A sum of squares for spinless fermions on a tree of seven sites

The c are fermion operators, and n = c†c. There are N particles. Enclose the lowest eigenvalue E₀ of
  (a) H = −2n₁n₂ − 2n₂n₃ − 2n₃n₄ − 2n₃n₅ − 2n₄n₆ − 2n₅n₇ − (3c†₁c₂ + 3c†₂c₃ + 3c†₃c₄ + 3c†₃c₅ + 3c†₄c₆ + 3c†₅c₇ + h.c.); N = 2
  (b) H = −2n₁n₂ − 2n₂n₃ − 2n₃n₄ − 2n₃n₅ − 2n₄n₆ − 2n₅n₇ − (c†₁c₂ + c†₂c₃ + c†₃c₄ + c†₃c₅ + c†₄c₆ + c†₅c₇ + h.c.); N = 4

Bounds are rounded outwards (lower ones down, upper ones up). Unless stated otherwise, percentages come from the rounded numbers as printed.

(a) The aim is to write the energy as a constant plus squares A†A, whose means cannot be negative. H is unchanged by complex conjugation and the site permutations (1 6 7)(2 4 5) and (1 6)(2 4). Average the ground state over the group that these generate, and write ≃ between operators that then have equal means. Then H ≃ −18c†₁c₂ − 18c†₂c₃ − 6n₁n₂ − 6n₂n₃. Take
  A₁ = 5c₂ − 12c₃ + 6c₄ + 4c₅ + 3c₇ + 7n₄c₃ − 3n₅c₇
    A₁†A₁ = 25n₂ + 144n₃ + 36n₄ + 16n₅ + 9n₇ − 119n₃n₄ − 9n₅n₇ − (60c†₂c₃ − 30c†₂c₄ − 20c†₂c₅ − 15c†₂c₇ + 72c†₃c₄ + 48c†₃c₅ + 36c†₃c₇ − 24c†₄c₅ − 18c†₄c₇ − 12c†₅c₇ − 35n₄c†₂c₃ − 28n₄c†₃c₅ − 21n₄c†₃c₇ + 15n₅c†₂c₇ − 36n₅c†₃c₇ + 18n₅c†₄c₇ + 21n₄n₅c†₃c₇ + h.c.) ≃ 9n₁ + 77n₂ + 144n₃ + 24c†₁c₂ − 72c†₁c₃ + 66c†₁c₄ − 360c†₂c₃ + 148c†₂c₄ − 9n₁n₂ − 119n₂n₃ + 72n₂c†₁c₃ − 66n₂c†₁c₄ + 126n₂c†₃c₄ + 42n₄c†₁c₃ − 42n₂n₄c†₁c₃
  A₂ = 3c†₁ + 4c†₂ + 4c†₃ + 6c†₄ + 5c†₅ − 3n₂c†₁ + 7n₄c†₃
    A₂†A₂ = 102 − 9n₁ − 25n₂ − 16n₃ + 69n₄ − 25n₅ + 9n₁n₂ − 105n₃n₄ − (12c†₁c₃ + 18c†₁c₄ + 15c†₁c₅ + 16c†₂c₃ + 24c†₂c₄ + 20c†₂c₅ + 66c†₃c₄ + 20c†₃c₅ + 30c†₄c₅ − 12n₂c†₁c₃ − 18n₂c†₁c₄ − 15n₂c†₁c₅ + 21n₄c†₁c₃ + 28n₄c†₂c₃ + 35n₄c†₃c₅ − 21n₂n₄c†₁c₃ + h.c.) ≃ 102 − 9n₁ + 19n₂ − 16n₃ − 24c†₁c₃ − 66c†₁c₄ − 204c†₂c₃ − 148c†₂c₄ + 9n₁n₂ − 105n₂n₃ + 24n₂c†₁c₃ + 66n₂c†₁c₄ − 126n₂c†₃c₄ − 42n₄c†₁c₃ + 42n₂n₄c†₁c₃
  A₃ = 7n₅ − c†₅c₃ − 8c†₅c₇ (a G condition, as squares of one-body operators are called)
    A₃†A₃ = n₃ + 49n₅ + 64n₇ − n₃n₅ − 64n₅n₇ − (7c†₃c₅ − 8c†₃c₇ + 56c†₅c₇ + 8n₅c†₃c₇ + h.c.) ≃ 64n₁ + 49n₂ + n₃ − 112c†₁c₂ + 16c†₁c₃ − 14c†₂c₃ − 64n₁n₂ − n₂n₃ − 16n₂c†₁c₃
  (Σn − 2) ≃ −2 + 3n₁ + 3n₂ + n₃, whose mean is 0
Let W = A₁†A₁ + A₂†A₂ + 6A₃†A₃ − 130(Σn − 2), and compare it with the energy term by term:
operator | coefficient in W | in 36H
c†₁c₂ | 24 + 6·(−112) = −648 | −648
c†₂c₃ | −360 − 204 + 6·(−14) = −648 | −648
n₁n₂ | −9 + 9 + 6·(−64) = −384 | −216
n₂n₃ | −119 − 105 + 6·(−1) = −230 | −216
n₂ | 77 + 19 + 6·49 − 130·3 = 0 | 0
c†₂c₄ | 148 − 148 = 0 | 0
n₂c†₃c₄ | 126 − 126 = 0 | 0
c†₁c₄ | 66 − 66 = 0 | 0
n₂c†₁c₄ | −66 + 66 = 0 | 0
n₃ | 144 − 16 + 6 − 130 = 4 | 0
c†₁c₃ | −72 − 24 + 6·16 = 0 | 0
n₂c†₁c₃ | 72 + 24 + 6·(−16) = 0 | 0
n₄c†₁c₃ | 42 − 42 = 0 | 0
n₂n₄c†₁c₃ | −42 + 42 = 0 | 0
n₁ | 9 − 9 + 6·64 − 130·3 = −6 | 0
1 | 102 − 130·(−2) = 362 | 0
So 36H ≃ W − 362 + 6n₁ − 4n₃ + 168n₁n₂ + 14n₂n₃. As ⟨W⟩ ≥ 0 and products of n's have means in [0, 1] and the other terms in [−½, ½], E₀ ≥ (−362 − 4)/36 = −61/6 ≥ −10.1667.

For an upper bound, fill the orthogonal orbitals (1, 2, 2, 0, 2, −1, 1) and (−1, 0, 2, 4, 0, 3, 0). Then γᵢⱼ = ⟨c†ᵢcⱼ⟩ is the sum of vᵢvⱼ/|v|² over the orbitals v, so γ₁₁ = 1/10, γ₂₂ = γ₅₅ = γ₂₃ = γ₃₄ = γ₃₅ = 4/15, γ₃₃ = γ₄₆ = 2/5, γ₄₄ = 8/15, γ₆₆ = 11/30, γ₇₇ = 1/15, γ₁₂ = γ₅₇ = 2/15. By Wick's theorem, ⟨nᵢnⱼ⟩ = γᵢᵢγⱼⱼ − γᵢⱼ², so ⟨n₁n₂⟩ = 2/225, ⟨n₂n₃⟩ = ⟨n₃n₅⟩ = ⟨n₄n₆⟩ = 8/225, ⟨n₃n₄⟩ = 32/225, ⟨n₅n₇⟩ = 0. This gives −12·(2/15) − 18·(4/15) − 6·(2/5) = −44/5 from the hopping and −2·(2/225) − 6·(8/225) − 2·(32/225) = −116/225 from the interaction. So ⟨H⟩ = −2096/225 ≤ −9.3155.

Hence −10.1667 ≤ E₀ ≤ −9.3155, a gap of 9.7% of the energy that the trial state gains by hopping (8.8). Numerically (uncertified) E₀ ≈ −9.4950, so the lower bound has 79% of the slack. Of the unrounded lower bound's slack in the ground state, in shares rounded to add up, the squares in turn hold 13%, 51%, 11%, and the leftover terms 25%.

(b) Average as before. Then H ≃ −6c†₁c₂ − 6c†₂c₃ − 6n₁n₂ − 6n₂n₃. Take
  A₁ = c†₅ − n₃c†₅
    A₁†A₁ = 1 − n₃ − n₅ + n₃n₅ ≃ 1 − n₂ − n₃ + n₂n₃
  A₂ = 3n₃c†₅ + 4n₅c†₃
    A₂†A₂ = 9n₃ + 16n₅ − 25n₃n₅ − (12c†₃c₅ + h.c.) ≃ 16n₂ + 9n₃ − 24c†₂c₃ − 25n₂n₃
  A₃ = 9n₁ + 4n₂ − 5c†₁c₂ − 3c†₂c₃ − 9n₁n₂ − 4n₂n₃
    A₃†A₃ = 81n₁ + 41n₂ + 9n₃ − 106n₁n₂ − 25n₂n₃ − (45c†₁c₂ + 12c†₂c₃ + h.c.) ≃ 81n₁ + 41n₂ + 9n₃ − 90c†₁c₂ − 24c†₂c₃ − 106n₁n₂ − 25n₂n₃
  (Σn − 4) ≃ −4 + 3n₁ + 3n₂ + n₃, whose mean is 0
Let W = 15A₁†A₁ + 11A₂†A₂ + 4A₃†A₃ − 108(Σn − 4):
operator | in W | in 60H
c†₁c₂ | 4·(−90) = −360 | −360
c†₂c₃ | 11·(−24) + 4·(−24) = −360 | −360
n₁n₂ | 4·(−106) = −424 | −360
n₂n₃ | 15 + 11·(−25) + 4·(−25) = −360 | −360
n₂ | 15·(−1) + 11·16 + 4·41 − 108·3 = 1 | 0
n₃ | 15·(−1) + 11·9 + 4·9 − 108 = 12 | 0
n₁ | 4·81 − 108·3 = 0 | 0
1 | 15 − 108·(−4) = 447 | 0
So 60H ≃ W − 447 − n₂ − 12n₃ + 64n₁n₂. Thus E₀ ≥ (−447 − 1 − 12)/60 = −23/3 ≥ −7.6667.

For an upper bound, take the product (unnormalized; a ket lists its sites' occupations, and its own creation operators stand in the order of those sites):
  |11100⟩ + |11010⟩ + |11001⟩ + 3|10110⟩ + 2|10101⟩ + |10011⟩ + 7|01110⟩ + 3|01101⟩ + |01011⟩ + |00111⟩ on sites 1, 2, 3, 5 and 7, with ⟨c†₁c₂⟩ = ⟨c†₅c₇⟩ = 4/11, ⟨c†₂c₃⟩ = ⟨c†₃c₅⟩ = 6/77, ⟨n₁n₂⟩ = ⟨n₅n₇⟩ = 3/77, ⟨n₂n₃⟩ = ⟨n₃n₅⟩ = 59/77, ⟨n₃⟩ = 73/77
  2|10⟩ + |01⟩ on sites 4 and 6, with ⟨c†₄c₆⟩ = 2/5, ⟨n₄⟩ = 4/5, ⟨n₄n₆⟩ = 0
The blocks are created one after another. Between two of them, hopping has mean 0, and densities are independent. This gives −4·(4/11) − 4·(6/77) − 2·(2/5) = −988/385 from the hopping and −4·(3/77) − 4·(59/77) − 2·(73/77)·(4/5) = −1824/385 from the interaction. So ⟨H⟩ = −2812/385 ≤ −7.3038.

Hence −7.6667 ≤ E₀ ≤ −7.3038, a gap of 14% of the energy that the trial state gains by hopping (2.566). Numerically E₀ ≈ −7.4592, so the lower bound has 57% of the slack. The squares hold 2%, 33%, 20%, and the leftover terms 45%.